The equation of state of the depleted Kondo model on the diamond chain

Spin-½ electrons move on an infinite one-dimensional lattice with sites A, B and C in each cell. Each site i of kind B or C also has a localized spin ½, labelled i′. Each cell's bonds, with the far end's cell offset in brackets, are A–B, A–C, B–A(1), C–A(1). Coordination numbers are 4 for A, and 2 for B and C.

  H = −Σ_bonds t T_ij + Σ_sites J_K S_i·S_i′,

with T_ij = Σ_σ (c†_iσ c_jσ + h.c.), n_i = n_i↑ + n_i↓ and S_i the spin at i. Here t = 1; J_K = 0 on A; J_K = −4 on B and C. Let e(n) be the ground-state energy per site at n electrons per site. What do bounds on it prove about the chemical potential, the charge gap at n = 1 and phase separation?

Bounds are rounded outwards (lower ones down, upper ones up), and trial values Φ up. Percentages come from the printed numbers.

Lower bounds come from Anderson's argument. In a symmetry-averaged state equivalent terms have equal means, so one cell of H − μ Σ n_i has the same mean as any cluster operator h with the same total coefficient for each type of term. That mean is at least the lowest level of h over all particle numbers. The equivalent sites are B ~ C. The coefficients are optimized on the sites A0 B0 A1, and then on A0 B0 C0 A1 B1, there with T_ij and S_i·S_j allowed on further pairs, in 1 s a point. Sites are named by position, so B1 is site B of cell 1. Upper bounds are from matrix-product states of bond dimension up to 56. The gap between the two is given relative to the energy that the upper bound gains over uncorrelated sites, filled at random so as to minimize just the on-site terms.

At n = 1, with sites numbered from 1 as listed, the coefficients on three sites round to
  h = −4(T_12 + T_23)/2 − 8 S_2·S_2′.
With 0, 1, 2, … electrons the lowest levels are about 0.00, −4.00, −6.271, −6.271, −6.271, −4.00, 0.00. The proved minimum gives e ≥ −6.2711/3 ≥ −2.091.

The table's other lower bounds, including all those on 5 sites, come from separate certificates that are not shown. Unless stated otherwise, what follows uses the better lower bound in each row. Each certificate holds at every density, as a line of slope μ below e(n).
n | lower bound, 3 sites | lower bound, 5 sites | upper bound | uncorrelated sites | gap | the better bound's line
1/6 | −0.563 | −0.563 | −0.523 | −0.167 | 11% | −0.001 − 3.372n
1/3 | −1.112 | −1.052 | −0.958 | −0.333 | 15% | −0.105 − 2.841n
2/3 | −1.951 | −1.571 | −1.456 | −0.667 | 15% | −1.075 − 0.744n
1 | −2.091 | −1.730 | −1.615 | −0.667 | 12% | −1.73
4/3 | −1.951 | −1.571 | −1.456 | −0.667 | 15% | −2.563 + 0.744n
5/3 | −1.112 | −1.052 | −0.958 | −0.333 | 15% | −5.787 + 2.841n
11/6 | −0.563 | −0.563 | −0.523 | −0.167 | 11% | −6.745 + 3.372n
Exactly, e(0) = 0 and e(2) = 0.

Since e is convex, its slopes on either side of n lie between those of any chords to a lower and a higher density. The best chords give:
  n = 1/6: μ ≥ (−0.563 − 0)/(1/6) ≥ −3.38 and μ ≤ (−0.958 + 0.563)/(1/6) ≤ −2.37
  n = 1/3: μ ≥ (−1.052 − 0)/(1/3) ≥ −3.16 and μ ≤ (−1.456 + 1.052)/(1/3) ≤ −1.21
  n = 2/3: μ ≥ (−1.571 + 0.958)/(1/3) ≥ −1.84 and μ ≤ (−1.615 + 1.571)/(1/3) ≤ −0.13
  n = 1: μ ≥ (−1.730 + 1.456)/(1/3) ≥ −0.83 and μ ≤ (−1.456 + 1.730)/(1/3) ≤ 0.83
  n = 4/3: μ ≥ (−1.571 + 1.615)/(1/3) ≥ 0.13 and μ ≤ (−0.958 + 1.571)/(1/3) ≤ 1.84
  n = 5/3: μ ≥ (−1.052 + 1.456)/(1/3) ≥ 1.21 and μ ≤ (0 + 1.052)/(1/3) ≤ 3.16
  n = 11/6: μ ≥ (−0.563 + 0.958)/(1/6) ≥ 2.37 and μ ≤ (0 + 0.563)/(1/6) ≤ 3.38
The charge gap at n = 1, the jump of the slope, is at most 0.83 + 0.83 = 1.66. Chords cannot show that it is positive.

If two densities coexist, e is linear between them. That rules out these pairs, and any that enclose them:
  1/6 and 2/3: mixed with weights 2/3 and 1/3, they have energy at least −0.899, but e(1/3) ≤ −0.958;
  1/3 and 1: mixed with weights 1/2 and 1/2, they have energy at least −1.391, but e(2/3) ≤ −1.456;
  2/3 and 4/3: mixed with weights 1/2 and 1/2, they have energy at least −1.571, but e(1) ≤ −1.615;
  1 and 5/3: mixed with weights 1/2 and 1/2, they have energy at least −1.391, but e(4/3) ≤ −1.456;
  4/3 and 11/6: mixed with weights 1/3 and 2/3, they have energy at least −0.899, but e(5/3) ≤ −0.958.

At a given μ the density minimizes e − μn. A line a + sn and a trial value Φ of e − μn then require a + (s − μ)n ≤ Φ.
  At μ = −2 the state with n = 1/3 reaches −0.291, so n ≥ (−0.291 + 0.105)/(−2.841 + 2) ≥ 0.22 and n ≤ (−0.291 + 1.075)/(−0.744 + 2) ≤ 0.63.
  At μ = −0.5 the state with n = 2/3 reaches −1.122, so n ≥ (−1.122 + 0.105)/(−2.841 + 0.5) ≥ 0.43 and n ≤ (−1.122 + 2.563)/(0.744 + 0.5) ≤ 1.16.
  At μ = 0.5 the state with n = 4/3 reaches −2.122, so n ≥ (−2.122 + 1.075)/(−0.744 − 0.5) ≥ 0.84 and n ≤ (−2.122 + 5.787)/(2.841 − 0.5) ≤ 1.57.
  At μ = 2 the state with n = 5/3 reaches −4.291, so n ≥ (−4.291 + 2.563)/(0.744 − 2) ≥ 1.37 and n ≤ (−4.291 + 5.787)/(2.841 − 2) ≤ 1.78.